Order of two Bloch levels at U in an orthorhombic lattice with space group Pmmm

A particle in the infinite continuum has H = −∇² + V, with

V = 0.2 C₁ − 0.2 C₂ + 0.4 C₃
C₁ = cos y
C₂ = cos x
C₃ = cos x cos y cos z

The coordinates are the phases bᵢ·r of the cell's reciprocal basis, so ∇² = ∂x² + 0.75∂y² + 1.25∂z², with energies in units of ħ²b₁²/2m. Reciprocal vectors G = (h, j, l) have integer entries, and |G|² = h² + 0.75j² + 1.25l².

At Bloch vector k = (1/2, 0, 1/2), sector A is even under (x, y, z) → (x, −y, z), and odd under (−x, y, z) and (−x, −y, −z). Sector B is even under (−x, y, z), (x, −y, z) and (x, y, −z). Bound their lowest levels, E_A and E_B, and Δ = E_B − E_A.

Bounds are rounded outwards (lower ones down, upper ones up), and each term in a sum's upper bound is rounded up. Percentages, and bounds on Δ for this V, come from the printed numbers.

Term by term, V ≥ v = −(0.2×1 + 0.2×1 + 0.4×1) = −0.8.

Sector A has symmetrized waves of kinetic energy 0.5625, 1.3125, 2.5625, …, of which six are needed.

function | kinetic energy t | mean square
f₁ = sin(x/2) cos(z/2) | 0.5625 | 1/4
f₂ = sin(x/2) cos y cos(z/2) | 1.3125 | 1/8
f₃ = sin(3x/2) cos(z/2) | 2.5625 | 1/4
f₄ = sin(3x/2) cos y cos(z/2) | 3.3125 | 1/8
f₅ = sin(x/2) cos y cos(3z/2) | 3.8125 | 1/8
f₆ = sin(3x/2) cos y cos(3z/2) | 5.8125 | 1/8

C₁f₁ = f₂
C₂f₁ = −(1/2) f₁ + (1/2) f₃
C₃f₁ = −(1/4) f₂ + (1/4) f₄ − (1/4) f₅ + (1/4) f₆
Vf₁ = 0.1 f₁ + 0.1 f₂ − 0.1 f₃ + 0.1 f₄ − 0.1 f₅ + 0.1 f₆

So f₁ has energy θ = 0.5625 + 0.1 = 0.6625, and squared couplings (after normalization) w₂ = 0.1²/2 = 0.005, w₃ = 0.1² = 0.01, w₄ = 0.1²/2 = 0.005, w₅ = 0.1²/2 = 0.005 and w₆ = 0.1²/2 = 0.005. Orthogonal to f₁, H ≥ t + v ≥ 1.3125 − 0.8 = 0.5125. By the Schur complement, any E below 0.5125 with Σ w/(t + v − E) ≤ θ − E is a lower bound. At E = 0.48 the sum is 0.005/0.0325 + 0.01/1.2825 + 0.005/2.0325 + 0.005/2.5325 + 0.005/4.5325 ≤ 0.154 + 0.008 + 0.003 + 0.002 + 0.002 = 0.169, and θ − E = 0.1825, so E_A ≥ 0.48. Temple's inequality gives nothing from f₁, since 0.5125, the bound on the sector's second level, doesn't exceed θ. V averages 0.1 in f₂, so f₁ + u f₂ has energy (0.6625 + 0.1 u + 0.70625 u²)/(1 + 0.5 u²), and u = −0.13 gives E_A ≤ 0.66.

Sector B starts at t = 0.5625, 1.3125, 2.5625, …, of which six are needed.

function | t | mean square
g₁ = cos(x/2) cos(z/2) | 0.5625 | 1/4
g₂ = cos(x/2) cos y cos(z/2) | 1.3125 | 1/8
g₃ = cos(3x/2) cos(z/2) | 2.5625 | 1/4
g₄ = cos(3x/2) cos y cos(z/2) | 3.3125 | 1/8
g₅ = cos(x/2) cos y cos(3z/2) | 3.8125 | 1/8
g₆ = cos(3x/2) cos y cos(3z/2) | 5.8125 | 1/8

C₁g₁ = g₂
C₂g₁ = (1/2) g₁ + (1/2) g₃
C₃g₁ = (1/4) g₂ + (1/4) g₄ + (1/4) g₅ + (1/4) g₆
Vg₁ = −0.1 g₁ + 0.3 g₂ − 0.1 g₃ + 0.1 g₄ + 0.1 g₅ + 0.1 g₆

Here θ = 0.5625 − 0.1 = 0.4625, and w₂ = 0.3²/2 = 0.045, w₃ = 0.1² = 0.01, w₄ = 0.1²/2 = 0.005, w₅ = 0.1²/2 = 0.005 and w₆ = 0.1²/2 = 0.005. E must stay below 1.3125 − 0.8 = 0.5125. At E = 0.26 the sum is 0.045/0.2525 + 0.01/1.5025 + 0.005/2.2525 + 0.005/2.7525 + 0.005/4.7525 ≤ 0.179 + 0.007 + 0.003 + 0.002 + 0.002 = 0.193, and θ − E = 0.2025, so E_B ≥ 0.26. Temple's inequality, with variance Σw = 0.07, gives 0.4625 − 0.07/0.05 ≥ −0.94. V averages −0.1 in g₂, so g₁ + u g₂ has energy (0.4625 + 0.3 u + 0.60625 u²)/(1 + 0.5 u²), and u = −0.37 gives E_B ≤ 0.41.

So far −0.4 ≤ Δ ≤ −0.07, which already puts B lower. Now let P project on a sector's n functions of least kinetic energy, listed above or not. Ritz's upper bound ignores the rest. Schur's lower bound keeps the couplings to them, but lowers V to −0.8 among them. Aronszajn's lowers W = V + 0.8 ≥ 0 to WP(PWP)⁻¹PW, and also bounds the second level, which Temple's inequality needs.

sector | n | Ritz (upper) | Schur | Aronszajn | Temple | (upper − best lower)/splitting | time
A | 1 | 0.67 | 0.48 | 0.48 | −1.31 | 76% | 4 ms
A | 3 | 0.6500 | 0.6427 | 0.6428 | 0.6268 | 2.9% | 4 ms
A | 7 | 0.6457 | 0.6445 | 0.6445 | 0.6391 | 0.48% | 4 ms
A | 16 | 0.6447182 | 0.6447117 | 0.6447118 | 0.6446471 | 0.0025% | 5 ms
A | 36 | 0.64471231 | 0.64471226 | 0.64471226 | 0.64471160 | 2.0×10⁻⁵% | 6 ms
B | 1 | 0.47 | 0.26 | 0.29 | 0.19 | 72% | 4 ms
B | 3 | 0.4006 | 0.3916 | 0.3920 | 0.3734 | 3.4% | 3 ms
B | 7 | 0.3947 | 0.3932 | 0.3932 | 0.3871 | 0.60% | 4 ms
B | 16 | 0.3934483 | 0.3934406 | 0.3934407 | 0.3933697 | 0.0030% | 5 ms
B | 36 | 0.39344113 | 0.39344108 | 0.39344108 | 0.39344037 | 2.0×10⁻⁵% | 7 ms

Hence −0.25127123 ≤ Δ ≤ −0.25127113, and B is lower. Among all the levels at this k (uncertified), E_A is band 4 and E_B is band 1.

First-order perturbation theory gives Δ = −0.2. Second order gives 0.6625 − 0.005/0.75 − 0.01/2 − 0.005/2.75 − 0.005/3.25 − 0.005/5.25 ≈ 0.64652 for A, which is provably too high, by about 0.72% of |Δ|. For B it gives 0.4625 − 0.045/0.75 − 0.01/2 − 0.005/2.75 − 0.005/3.25 − 0.005/5.25 ≈ 0.39319, which is provably too low, by about 0.10% of |Δ|.

With λV in place of V, the two unrounded second-order sums predict Δ ≈ −0.2 λ − 0.05333 λ².

λ | predicted | certified Δ
−1 | 0.147 | [0.151, 0.152]
0.25 | −0.0533 | [−0.0534, −0.0533]
0.5 | −0.113 | [−0.114, −0.113]
1 | −0.253 | [−0.252, −0.251]
2 | −0.613 | [−0.576, −0.575]
4 | −1.65 | [−1.25, −1.24]